Rotating before bounding: an Ising model with transverse fields on some sites on a square with a triangular roof

Each site has a spin ½ with Pauli matrices X, Y, Z, and a string is a product of these. Enclose the lowest eigenvalue E₀ of
  (a) H = −Z₁Z₂ − Z₁Z₄ − Z₁Z₅ − Z₂Z₃ − Z₂Z₅ − Z₃Z₄ − 2X₂ − 4X₃
  (b) H = −Z₁Z₂ − Z₁Z₄ − Z₁Z₅ − Z₂Z₃ − Z₂Z₅ − Z₃Z₄ − X₁ − X₃ − 2X₅

Bounds, including intermediate ones, are rounded outwards (lower ones down, upper ones up). Percentages come from the rounded numbers as printed.

(a) A sum Σ aP of mutually anticommuting strings squares to Σ a², so it is at least −√(Σ a²). Splitting the terms into such groups,
  −2X₂ − Z₁Z₂ ≥ −√(4 + 1) = −√5
  −4X₃ − Z₂Z₃ ≥ −√(16 + 1) = −√17
  −Z₁Z₄ − Z₃Z₄ − Z₁Z₅ − Z₂Z₅ ≥ −4 (term by term)
and E₀ ≥ −4 − √5 − √17 ≥ −10.3592.

A unitary U = exp(iθG/2) keeps the spectrum but changes this bound, so G and θ can be chosen to improve it. A string P that anticommutes with G becomes U†PU = cP + i·sPG, where c = cos θ and s = sin θ. G = Z₂Y₃ with c = 0.96, s = 0.28 sends
  −Z₂Z₃ → −0.96Z₂Z₃ − 0.28X₃, −Z₃Z₄ → −0.96Z₃Z₄ − 0.28Z₂X₃Z₄, −2X₂ → −1.92X₂ − 0.56Y₂Y₃, −4X₃ → −3.84X₃ + 1.12Z₂Z₃
and gives H′ = −Z₁Z₂ − Z₁Z₄ − Z₁Z₅ + 0.16Z₂Z₃ − 4.12X₃ − Z₂Z₅ − 0.96Z₃Z₄ − 0.28Z₂X₃Z₄ − 1.92X₂ − 0.56Y₂Y₃.
G = Z₁Y₂ with c = 0.96, s = 0.28 sends
  −Z₁Z₂ → −0.96Z₁Z₂ − 0.28X₂, 0.16Z₂Z₃ → 0.1536Z₂Z₃ + 0.0448Z₁X₂Z₃, −Z₂Z₅ → −0.96Z₂Z₅ − 0.28Z₁X₂Z₅, −0.28Z₂X₃Z₄ → −0.2688Z₂X₃Z₄ − 0.0784Z₁X₂X₃Z₄, −1.92X₂ → −1.8432X₂ + 0.5376Z₁Z₂
and gives H″ = −0.4224Z₁Z₂ − 2.1232X₂ − Z₁Z₄ − Z₁Z₅ + 0.1536Z₂Z₃ + 0.0448Z₁X₂Z₃ − 4.12X₃ − 0.96Z₂Z₅ − 0.28Z₁X₂Z₅ − 0.96Z₃Z₄ − 0.2688Z₂X₃Z₄ − 0.0784Z₁X₂X₃Z₄ − 0.56Y₂Y₃.

Grouping again,
  −2.1232X₂ − 0.96Z₂Z₅ ≥ −2.331
  −0.4224Z₁Z₂ − 0.28Z₁X₂Z₅ ≥ −0.507
  −4.12X₃ − 0.56Y₂Y₃ − 0.96Z₃Z₄ ≥ −4.268
  0.0448Z₁X₂Z₃ − 0.0784Z₁X₂X₃Z₄ ≥ −0.091
  0.1536Z₂Z₃ − 0.2688Z₂X₃Z₄ ≥ −0.31
  −Z₁Z₄ ≥ −1
  −Z₁Z₅ ≥ −1
so E₀ ≥ −9.507.

For an upper bound, use the original H and take these blocks side by side (unnormalized, with Z = 1 on ↑):
  |↓↓⟩ on sites 1 and 4, with ⟨Z₁⟩ = ⟨Z₄⟩ = −1, ⟨Z₁Z₄⟩ = 1
  |↑↑↓⟩ + |↑↓↓⟩ + 2|↓↑↓⟩ + 3|↓↓↓⟩ on sites 2, 3 and 5, with ⟨X₂⟩ = 2/3, ⟨Z₂⟩ = −11/15, ⟨X₃⟩ = 14/15, ⟨Z₃⟩ = −1/3, ⟨Z₅⟩ = −1, ⟨Z₂Z₃⟩ = 1/3, ⟨Z₂Z₅⟩ = 11/15
A term's mean is the product of its parts' means in the blocks. This gives ⟨H⟩ = −(−1)·(−11/15) − 1 − (−1)·(−1) − 1/3 − 11/15 − (−1/3)·(−1) − 2·(2/3) − 4·(14/15) = −46/5 = −9.2.

Hence −9.507 ≤ E₀ ≤ −9.2, a gap of 3.3% of the trial energy's depth below the spectrum's mean (at 0). Numerically (uncertified) E₀ ≈ −9.2157, so the lower bound has 95% of the slack.

(b) Grouping the terms,
  −X₁ − Z₁Z₂ ≥ −√(1 + 1) = −√2
  −X₃ − Z₂Z₃ ≥ −√(1 + 1) = −√2
  −2X₅ − Z₁Z₅ ≥ −√(4 + 1) = −√5
  −Z₁Z₄ − Z₃Z₄ − Z₂Z₅ ≥ −3 (term by term)
and E₀ ≥ −3 − 2√2 − √5 ≥ −8.0645.

G = Z₁Y₅ with c = 0.96, s = 0.28 sends
  −Z₁Z₅ → −0.96Z₁Z₅ − 0.28X₅, −Z₂Z₅ → −0.96Z₂Z₅ − 0.28Z₁Z₂X₅, −X₁ → −0.96X₁ − 0.28Y₁Y₅, −2X₅ → −1.92X₅ + 0.56Z₁Z₅
and gives H′ = −Z₁Z₂ − Z₁Z₄ − 0.4Z₁Z₅ − 2.2X₅ − Z₂Z₃ − 0.96Z₂Z₅ − 0.28Z₁Z₂X₅ − Z₃Z₄ − 0.96X₁ − 0.28Y₁Y₅ − X₃.
G = Y₁Z₂ with c = 0.6, s = −0.8 sends
  −Z₁Z₂ → −0.6Z₁Z₂ + 0.8X₁, −Z₁Z₄ → −0.6Z₁Z₄ + 0.8X₁Z₂Z₄, −0.4Z₁Z₅ → −0.24Z₁Z₅ + 0.32X₁Z₂Z₅, −0.28Z₁Z₂X₅ → −0.168Z₁Z₂X₅ + 0.224X₁X₅, −0.96X₁ → −0.576X₁ − 0.768Z₁Z₂
and gives H″ = −1.368Z₁Z₂ + 0.224X₁ − 0.6Z₁Z₄ + 0.8X₁Z₂Z₄ − 0.24Z₁Z₅ + 0.32X₁Z₂Z₅ − 2.2X₅ − Z₂Z₃ − 0.96Z₂Z₅ − 0.168Z₁Z₂X₅ + 0.224X₁X₅ − Z₃Z₄ − 0.28Y₁Y₅ − X₃.
G = Z₂Y₃ with c = 0.6, s = −0.8 sends
  −Z₂Z₃ → −0.6Z₂Z₃ + 0.8X₃, −Z₃Z₄ → −0.6Z₃Z₄ + 0.8Z₂X₃Z₄, −X₃ → −0.6X₃ − 0.8Z₂Z₃
and gives H‴ = −1.368Z₁Z₂ + 0.224X₁ − 0.6Z₁Z₄ + 0.8X₁Z₂Z₄ − 0.24Z₁Z₅ + 0.32X₁Z₂Z₅ − 2.2X₅ − 1.4Z₂Z₃ + 0.2X₃ − 0.96Z₂Z₅ − 0.168Z₁Z₂X₅ + 0.224X₁X₅ − 0.6Z₃Z₄ + 0.8Z₂X₃Z₄ − 0.28Y₁Y₅.

Grouping again,
  0.224X₁ − 0.168Z₁Z₂X₅ − 0.24Z₁Z₅ ≥ −0.369
  −1.368Z₁Z₂ + 0.8X₁Z₂Z₄ ≥ −1.585
  0.2X₃ − 0.6Z₃Z₄ ≥ −0.633
  −1.4Z₂Z₃ + 0.8Z₂X₃Z₄ ≥ −1.613
  −0.6Z₁Z₄ + 0.224X₁X₅ + 0.32X₁Z₂Z₅ ≥ −0.716
  −2.2X₅ − 0.96Z₂Z₅ − 0.28Y₁Y₅ ≥ −2.417
so E₀ ≥ −7.333.

For an upper bound, use the original H and take these blocks side by side:
  |↑↓⟩ + 5|↓↓⟩ on sites 1 and 4, with ⟨X₁⟩ = 5/13, ⟨Z₁⟩ = −12/13, ⟨Z₄⟩ = −1, ⟨Z₁Z₄⟩ = 12/13
  2|↓↑⟩ + 5|↓↓⟩ on sites 2 and 5, with ⟨Z₂⟩ = −1, ⟨X₅⟩ = 20/29, ⟨Z₅⟩ = −21/29, ⟨Z₂Z₅⟩ = 21/29
  |↑⟩ + 4|↓⟩ on site 3, with ⟨X₃⟩ = 8/17, ⟨Z₃⟩ = −15/17
This gives ⟨H⟩ = −(−12/13)·(−1) − 12/13 − (−12/13)·(−21/29) − (−1)·(−15/17) − 21/29 − (−15/17)·(−1) − 5/13 − 8/17 − 2·(20/29) ≤ −7.2379.

Hence −7.333 ≤ E₀ ≤ −7.2379, a gap of 1.3% of the trial energy's depth below the spectrum's mean (at 0). Numerically E₀ ≈ −7.2511, so the lower bound has 86% of the slack.